A sum of squares for a multi-spin Ising model in a transverse field on two fused pentagons

Each site has a spin ½ with Pauli matrices X, Y, Z, and a string is a product of these. Enclose the lowest eigenvalue E₀ of
  (a) H = −3Z₁Z₄Z₅ − 3Z₁Z₅Z₈ − 3Z₁Z₂Z₃ − 3Z₆Z₇Z₈ − 3Z₁Z₅Z₆ − 3Z₅Z₆Z₇ − 3Z₁Z₇Z₈ − 3Z₃Z₄Z₅ − 3Z₂Z₃Z₄ − 3Z₄Z₅Z₆ − 3Z₁Z₂Z₅ − 3Z₁Z₂Z₈ − X₁ − X₂ − X₃ − X₄ − X₅ − X₆ − X₇ − X₈
  (b) H = 2Z₁Z₄Z₅ + 2Z₁Z₅Z₈ + Z₁Z₂Z₃ + Z₆Z₇Z₈ + 2Z₁Z₅Z₆ + Z₅Z₆Z₇ + Z₁Z₇Z₈ + Z₃Z₄Z₅ + Z₂Z₃Z₄ + 2Z₄Z₅Z₆ + 2Z₁Z₂Z₅ + 2Z₁Z₂Z₈ − 3X₁ − 3X₂ − 3X₃ − 3X₄ − 3X₅ − 3X₆ − 3X₇ − 3X₈

Bounds are rounded outwards (lower ones down, upper ones up). Unless stated otherwise, percentages come from the rounded numbers as printed.

(a) Giving each term its own lowest eigenvalue, E₀ ≥ −44. The aim is to write the energy as a constant plus squares A†A, whose means cannot be negative. H is unchanged by the site permutations (1 5)(2 4)(6 8) and (2 8)(3 7)(4 6). Average the ground state over the group that these generate, and write ≃ between operators that then have equal means. Then H ≃ −12Z₁Z₂Z₅ − 12Z₁Z₂Z₃ − 6Z₂Z₃Z₄ − 6Z₁Z₂Z₈ − 2X₁ − 4X₂ − 2X₃. In A†A, two strings with real coefficients leave a cross term only if they commute, and a relative factor i reverses that. Take
  A₁ = 6Z₁Z₄Z₅ − iZ₁Z₄Y₅ − 3Z₁Z₃ − 3Z₂Z₄
    A₁†A₁ = 55 − 12X₅ − 36Z₃Z₄Z₅ − 36Z₁Z₂Z₅ + 18Z₁Z₂Z₃Z₄ ≃ 55 − 12X₁ − 36Z₁Z₂Z₃ − 36Z₁Z₂Z₅ + 18Z₁Z₂Z₃Z₄
  A₂ = 6 − 9Z₆Z₇Z₈ + 3Z₅ + 2iZ₆Y₇Z₈
    A₂†A₂ = 130 − 108Z₆Z₇Z₈ + 36Z₅ − 54Z₅Z₆Z₇Z₈ − 36X₇ ≃ 130 − 108Z₂Z₃Z₄ + 36Z₁ − 54Z₁Z₂Z₃Z₄ − 36X₃
  A₃ = 9 − 3Z₁Z₂Z₃ − 3Z₁Z₂Z₅ − 3Z₁Z₂Z₈ − 2X₂
    A₃² = 112 − 54Z₁Z₂Z₃ − 54Z₁Z₂Z₅ − 54Z₁Z₂Z₈ − 36X₂ + 18Z₃Z₅ + 18Z₃Z₈ + 18Z₅Z₈ ≃ 112 − 54Z₁Z₂Z₃ − 54Z₁Z₂Z₅ − 54Z₁Z₂Z₈ − 36X₂ + 18Z₁Z₃ + 18Z₂Z₇ + 18Z₁Z₄
Let W = 3A₁†A₁ + A₂†A₂ + 2A₃², and compare it with the energy term by term:
operator | coefficient in W | in 18H
Z₁Z₂Z₅ | 3·(−36) + 2·(−54) = −216 | −216
Z₁Z₂Z₃ | 3·(−36) + 2·(−54) = −216 | −216
Z₂Z₃Z₄ | −108 | −108
Z₁Z₂Z₈ | 2·(−54) = −108 | −108
X₁ | 3·(−12) = −36 | −36
X₂ | 2·(−36) = −72 | −72
X₃ | −36 | −36
Z₁Z₂Z₃Z₄ | 3·18 − 54 = 0 | 0
Z₁ | 36 | 0
Z₁Z₃ | 2·18 = 36 | 0
Z₂Z₇ | 2·18 = 36 | 0
Z₁Z₄ | 2·18 = 36 | 0
1 | 3·55 + 130 + 2·112 = 519 | 0
So 18H ≃ W − 519 − 36Z₁ − 36Z₁Z₃ − 36Z₂Z₇ − 36Z₁Z₄. As ⟨W⟩ ≥ 0 and no string's mean exceeds 1 in size, E₀ ≥ (−519 − 36 − 36 − 36 − 36)/18 = −221/6 ≥ −36.8334.

For an upper bound, take the state with Z₂Z₃Z₄ = Z₁Z₂Z₅ = Z₁Z₄Z₅ = Z₁Z₅Z₆ = Z₄Z₅Z₆ = Z₅Z₆Z₇ = Z₁Z₅Z₈ = Z₁Z₇Z₈ = 1. Only products of the fixed strings have nonzero means, so ⟨Z₁Z₂Z₃⟩ = ⟨Z₆Z₇Z₈⟩ = ⟨Z₃Z₄Z₅⟩ = ⟨Z₁Z₂Z₈⟩ = 1, ⟨X₁⟩ = ⟨X₂⟩ = ⟨X₃⟩ = ⟨X₄⟩ = ⟨X₅⟩ = ⟨X₆⟩ = ⟨X₇⟩ = ⟨X₈⟩ = 0. This gives ⟨H⟩ = −3 − 3 − 3 − 3 − 3 − 3 − 3 − 3 − 3 − 3 − 3 − 3 = −36.

Hence −36.8334 ≤ E₀ ≤ −36, a gap of 2.3% of the trial energy's depth below the spectrum's mean (at 0). Numerically (uncertified) E₀ ≈ −36.3266, so the lower bound has 61% of the slack. Of the unrounded lower bound's slack in the ground state, in shares rounded to add up, the squares in turn hold 25%, 24%, 42%, and the leftover terms 9%.

(b) Term by term, E₀ ≥ −42. Average as before. Then H ≃ 8Z₁Z₂Z₅ + 4Z₁Z₂Z₃ + 2Z₂Z₃Z₄ + 4Z₁Z₂Z₈ − 6X₁ − 12X₂ − 6X₃. Take
  A₁ = 6 + 2Z₁Z₄Z₅ + Z₄Z₅Z₆ − 5X₄ − iY₅ − Z₁Z₄
    A₁†A₁ = 68 + 24Z₁Z₄Z₅ + 12Z₄Z₅Z₆ − 60X₄ − 12Z₁Z₄ + 4Z₁Z₆ − 4Z₁Z₄X₅ − 4Z₅ − 2Z₄X₅Z₆ − 2Z₁Z₅Z₆ ≃ 68 + 22Z₁Z₂Z₅ + 12Z₁Z₂Z₈ − 60X₂ − 8Z₁Z₄ − 4X₁Z₂Z₅ − 4Z₁ − 2X₁Z₂Z₈
  A₂ = 10 + 4Z₁Z₄Z₅ − 10X₅ + iY₅ + 3iZ₁Y₅Z₆ + 3iZ₄Y₅Z₆ + 3iZ₅Z₆Y₇
    A₂†A₂ = 244 + 80Z₁Z₄Z₅ − 200X₅ + 8Z₁Z₄X₅ + 24Z₄X₅Z₆ + 24Z₁X₅Z₆ + 20Z₅ + 60Z₁Z₅Z₆ + 60Z₄Z₅Z₆ − 60Y₅Z₆Y₇ + 6Z₁Z₆ + 6Z₄Z₆ + 18Z₁Z₄ ≃ 244 + 140Z₁Z₂Z₅ − 200X₁ + 32X₁Z₂Z₅ + 24X₁Z₂Z₈ + 20Z₁ + 60Z₁Z₂Z₈ − 60Y₁Z₂Y₃ + 24Z₁Z₄ + 6Z₂Z₈
  A₃ = 4 + Z₆Z₇Z₈ + 2Z₁Z₇Z₈ − 3X₇ − iY₁Z₇Z₈
    A₃†A₃ = 31 + 8Z₆Z₇Z₈ + 16Z₁Z₇Z₈ − 24X₇ + 4Z₁Z₆ − 4X₁ + 6Y₁Y₇Z₈ ≃ 31 + 8Z₂Z₃Z₄ + 16Z₁Z₂Z₃ − 24X₃ + 4Z₁Z₄ − 4X₁ + 6Y₁Z₂Y₃
Let W = 8A₁†A₁ + A₂†A₂ + 10A₃†A₃:
operator | in W | in 40H
Z₁Z₂Z₅ | 8·22 + 140 = 316 | 320
Z₁Z₂Z₃ | 10·16 = 160 | 160
Z₂Z₃Z₄ | 10·8 = 80 | 80
Z₁Z₂Z₈ | 8·12 + 60 = 156 | 160
X₁ | −200 + 10·(−4) = −240 | −240
X₂ | 8·(−60) = −480 | −480
X₃ | 10·(−24) = −240 | −240
Z₁Z₄ | 8·(−8) + 24 + 10·4 = 0 | 0
X₁Z₂Z₅ | 8·(−4) + 32 = 0 | 0
Z₁ | 8·(−4) + 20 = −12 | 0
X₁Z₂Z₈ | 8·(−2) + 24 = 8 | 0
Y₁Z₂Y₃ | −60 + 10·6 = 0 | 0
Z₂Z₈ | 6 | 0
1 | 8·68 + 244 + 10·31 = 1098 | 0
So 40H ≃ W − 1098 + 4Z₁Z₂Z₅ + 4Z₁Z₂Z₈ + 12Z₁ − 8X₁Z₂Z₈ − 6Z₂Z₈. Thus E₀ ≥ (−1098 − 4 − 4 − 12 − 8 − 6)/40 = −283/10 = −28.3.

For an upper bound, take these blocks side by side (unnormalized, with Z = 1 on ↑):
  4|↑↑↑⟩ + 5|↑↑↓⟩ + 5|↑↓↑⟩ + 4|↑↓↓⟩ + 5|↓↑↑⟩ + 4|↓↑↓⟩ + 4|↓↓↑⟩ + 5|↓↓↓⟩ on sites 1, 5 and 6, with ⟨X₁⟩ = ⟨X₅⟩ = ⟨X₆⟩ = 40/41, ⟨Z₁⟩ = ⟨Z₅⟩ = ⟨Z₆⟩ = ⟨Z₁Z₅⟩ = ⟨Z₅Z₆⟩ = 0, ⟨Z₁Z₅Z₆⟩ = −9/41
  |↑↑↑⟩ + |↑↑↓⟩ + |↑↓↑⟩ + |↑↓↓⟩ + |↓↑↑⟩ + |↓↑↓⟩ + |↓↓↑⟩ + |↓↓↓⟩ on sites 2, 7 and 8, with ⟨X₂⟩ = ⟨X₇⟩ = ⟨X₈⟩ = 1, ⟨Z₂⟩ = ⟨Z₇⟩ = ⟨Z₈⟩ = ⟨Z₂Z₈⟩ = ⟨Z₇Z₈⟩ = 0
  |↑↑⟩ + |↑↓⟩ + |↓↑⟩ + |↓↓⟩ on sites 3 and 4, with ⟨X₃⟩ = ⟨X₄⟩ = 1, ⟨Z₃⟩ = ⟨Z₄⟩ = ⟨Z₃Z₄⟩ = 0
A term's mean is the product of its parts' means in the blocks. This gives ⟨H⟩ = 2·(−9/41) − 3·(40/41) − 3 − 3 − 3 − 3·(40/41) − 3·(40/41) − 3 − 3 = −993/41 ≤ −24.2195.

Hence −28.3 ≤ E₀ ≤ −24.2195, a gap of 17% of the trial energy's depth below the spectrum's mean (at 0). Numerically E₀ ≈ −26.0736, so the lower bound has 55% of the slack. The squares hold 26%, 26%, 20%, and the leftover terms 28%.